Temple's inequality for the quantum Blume–Capel model on a triangle

The bonds ⟨ij⟩ are 1–2, 1–3, 2–3. For spins 1, H = Σ J SᵢᶻSⱼᶻ + Σ D (Sᵢᶻ)² − Σ h Sᵢˣ. Enclose the lowest eigenvalue E₀ for
  (a) J = −1; D = 2; h = 1
  (b) J = −2; D = 3; h = 2
  (c) J = −2; D = 1; h = 2

Bounds on energies and overlaps are rounded outwards (lower ones down, upper ones up). Percentages come from the rounded numbers as printed.

(a) To avoid roots, write each coefficient as ψ times √2 for every site with Sᶻ = 0. No off-diagonal element is positive, so by Perron–Frobenius some ground state is nonnegative and has every symmetry. Up to the site permutations (1 2 3) and (1 2), and flipping all spins, the amplitudes (with their weights) are ψ₁ on ↑↑↑ (2), ψ₂ on ↑↑0 (12), ψ₃ on ↑↑↓ (6), ψ₄ on ↑00 (24), ψ₅ on ↑0↓ (12), ψ₆ on 000 (8). The weight w counts the configurations that share an amplitude, times 2 for each site with Sᶻ = 0. H is symmetric for the squared norm Σ wψ², and ⟨H⟩ = Σ wψ(Hψ)/Σ wψ². On the amplitudes, H acts as
  (Hψ)₁ = 3ψ₁ − 3ψ₂
  (Hψ)₂ = −(1/2)ψ₁ + 3ψ₂ − (1/2)ψ₃ − 2ψ₄
  (Hψ)₃ = −ψ₂ + 7ψ₃ − 2ψ₅
  (Hψ)₄ = −ψ₂ + 2ψ₄ − ψ₅ − ψ₆
  (Hψ)₅ = −ψ₃ − 2ψ₄ + 5ψ₅
  (Hψ)₆ = −3ψ₄

Delete row and column 6. What is left maps (5, 4, 2, 4, 3) to (3, 1/2, 4, 1, 5), so none of its levels is below the smallest entry-by-entry ratio of the second vector to the first (Barta). By interlacing, the second level of these equations is at least β = 1/8. Then ⟨(H − E₀)(H − β)⟩ ≥ 0 gives E₀ ≥ ⟨H⟩ − σ²/(β − ⟨H⟩), for a state of variance σ² with ⟨H⟩ < β (Temple), while E₀ ≤ ⟨H⟩.

ψ = (1, 1, 0, 2, 1, 4) has Hψ = (0, −3/2, −3, −2, 1, −6), and
  ⟨ψ|ψ⟩ = 2 + 12 + 96 + 12 + 128 = 250
  ⟨ψ|Hψ⟩ = −18 − 96 + 12 − 192 = −294
  ⟨Hψ|Hψ⟩ = 27 + 54 + 96 + 12 + 288 = 477
So ⟨H⟩ = −294/250 = −1.176 and σ² = 477/250 − (294/250)² ≈ 0.5250. In terms of the three sums, Temple's bound is (β⟨ψ|Hψ⟩ − ⟨Hψ|Hψ⟩)/(β⟨ψ|ψ⟩ − ⟨ψ|Hψ⟩), so E₀ ≥ [(1/8)·(−294) − 477]/[(1/8)·250 + 294] = −2055/1301 ≥ −1.5796.

ψ = (2, 3, 1, 6, 2, 14) has Hψ = (−3, −9/2, 0, −7, −3, −18), and
  ⟨ψ|ψ⟩ = 8 + 108 + 6 + 864 + 48 + 1568 = 2602
  ⟨ψ|Hψ⟩ = −12 − 162 − 1008 − 72 − 2016 = −3270
  ⟨Hψ|Hψ⟩ = 18 + 243 + 1176 + 108 + 2592 = 4137
So ⟨H⟩ = −3270/2602 = −1635/1301 ≤ −1.2567 and σ² = 4137/2602 − (3270/2602)² ≈ 0.0106. Then E₀ ≥ [(1/8)·(−3270) − 4137]/[(1/8)·2602 + 3270] ≥ −1.2644. This state's squared overlap with the ground state is at least (β − ⟨H⟩)/(β − E₀) (Eckart), and so by the lower bound at least 0.994.

Hence −1.2644 ≤ E₀ ≤ −1.2567, a gap of 0.61% of the trial energy's depth below the best unsymmetrized configuration (at 0). Numerically (uncertified) E₀ ≈ −1.25826, so the lower bound has 80% of the slack.

(b) Now
  (Hψ)₁ = 3ψ₁ − 6ψ₂
  (Hψ)₂ = −ψ₁ + 4ψ₂ − ψ₃ − 4ψ₄
  (Hψ)₃ = −2ψ₂ + 11ψ₃ − 4ψ₅
  (Hψ)₄ = −2ψ₂ + 3ψ₄ − 2ψ₅ − 2ψ₆
  (Hψ)₅ = −2ψ₃ − 4ψ₄ + 8ψ₅
  (Hψ)₆ = −6ψ₄

Delete row and column 4. What is left maps (5, 2, 1, 1, 1) to (3, 2, 3, 6, 0), so β = 0.

ψ = (1, 1, 0, 2, 1, 4) has Hψ = (−3, −5, −6, −6, 0, −12), and
  ⟨ψ|ψ⟩ = 2 + 12 + 96 + 12 + 128 = 250
  ⟨ψ|Hψ⟩ = −6 − 60 − 288 − 384 = −738
  ⟨Hψ|Hψ⟩ = 18 + 300 + 216 + 864 + 1152 = 2550
So ⟨H⟩ = −738/250 = −2.952 and σ² = 2550/250 − (738/250)² ≈ 1.4857. Then E₀ ≥ [−2550]/[738] = −425/123 ≥ −3.4553.

ψ = (6, 6, 2, 8, 3, 16) has Hψ = (−18, −16, −2, −26, −12, −48), and
  ⟨ψ|ψ⟩ = 72 + 432 + 24 + 1536 + 108 + 2048 = 4220
  ⟨ψ|Hψ⟩ = −216 − 1152 − 24 − 4992 − 432 − 6144 = −12960
  ⟨Hψ|Hψ⟩ = 648 + 3072 + 24 + 16224 + 1728 + 18432 = 40128
So ⟨H⟩ = −12960/4220 = −648/211 ≤ −3.0710 and σ² = 40128/4220 − (12960/4220)² ≈ 0.0774. Then E₀ ≥ [−40128]/[12960] = −418/135 ≥ −3.0963. This state's squared overlap with the ground state is at least 0.991.

Hence −3.0963 ≤ E₀ ≤ −3.0710, a gap of 0.82% of the trial energy's depth below the best unsymmetrized configuration (at 0). Numerically E₀ ≈ −3.0788, so the lower bound has 69% of the slack.

(c) Now
  (Hψ)₁ = −3ψ₁ − 6ψ₂
  (Hψ)₂ = −ψ₁ − ψ₃ − 4ψ₄
  (Hψ)₃ = −2ψ₂ + 5ψ₃ − 4ψ₅
  (Hψ)₄ = −2ψ₂ + ψ₄ − 2ψ₅ − 2ψ₆
  (Hψ)₅ = −2ψ₃ − 4ψ₄ + 4ψ₅
  (Hψ)₆ = −6ψ₄

Delete row and column 2. What is left maps (1, 1, 3, 2, 5) to (−3, −3, −11, −6, −18), so β = −11/3.

ψ = (4, 2, 1, 1, 1, 1) has Hψ = (−24, −9, −3, −7, −2, −6), and
  ⟨ψ|ψ⟩ = 32 + 48 + 6 + 24 + 12 + 8 = 130
  ⟨ψ|Hψ⟩ = −192 − 216 − 18 − 168 − 24 − 48 = −666
  ⟨Hψ|Hψ⟩ = 1152 + 972 + 54 + 1176 + 48 + 288 = 3690
So ⟨H⟩ = −666/130 = −333/65 ≤ −5.1230 and σ² = 3690/130 − (666/130)² ≈ 2.1387. Then E₀ ≥ [−(11/3)·(−666) − 3690]/[−(11/3)·130 + 666] = −468/71 ≥ −6.5916.

ψ = (15, 6, 2, 4, 2, 4) has Hψ = (−81, −33, −10, −20, −12, −24), and
  ⟨ψ|ψ⟩ = 450 + 432 + 24 + 384 + 48 + 128 = 1466
  ⟨ψ|Hψ⟩ = −2430 − 2376 − 120 − 1920 − 288 − 768 = −7902
  ⟨Hψ|Hψ⟩ = 13122 + 13068 + 600 + 9600 + 1728 + 4608 = 42726
So ⟨H⟩ = −7902/1466 = −3951/733 ≤ −5.3901 and σ² = 42726/1466 − (7902/1466)² ≈ 0.0906. Then E₀ ≥ [−(11/3)·(−7902) − 42726]/[−(11/3)·1466 + 7902] ≥ −5.4428. This state's squared overlap with the ground state is at least 0.970.

Hence −5.4428 ≤ E₀ ≤ −5.3901, a gap of 2.2% of the trial energy's depth below the best unsymmetrized configuration (at −3). Numerically E₀ ≈ −5.3984, so the lower bound has 84% of the slack.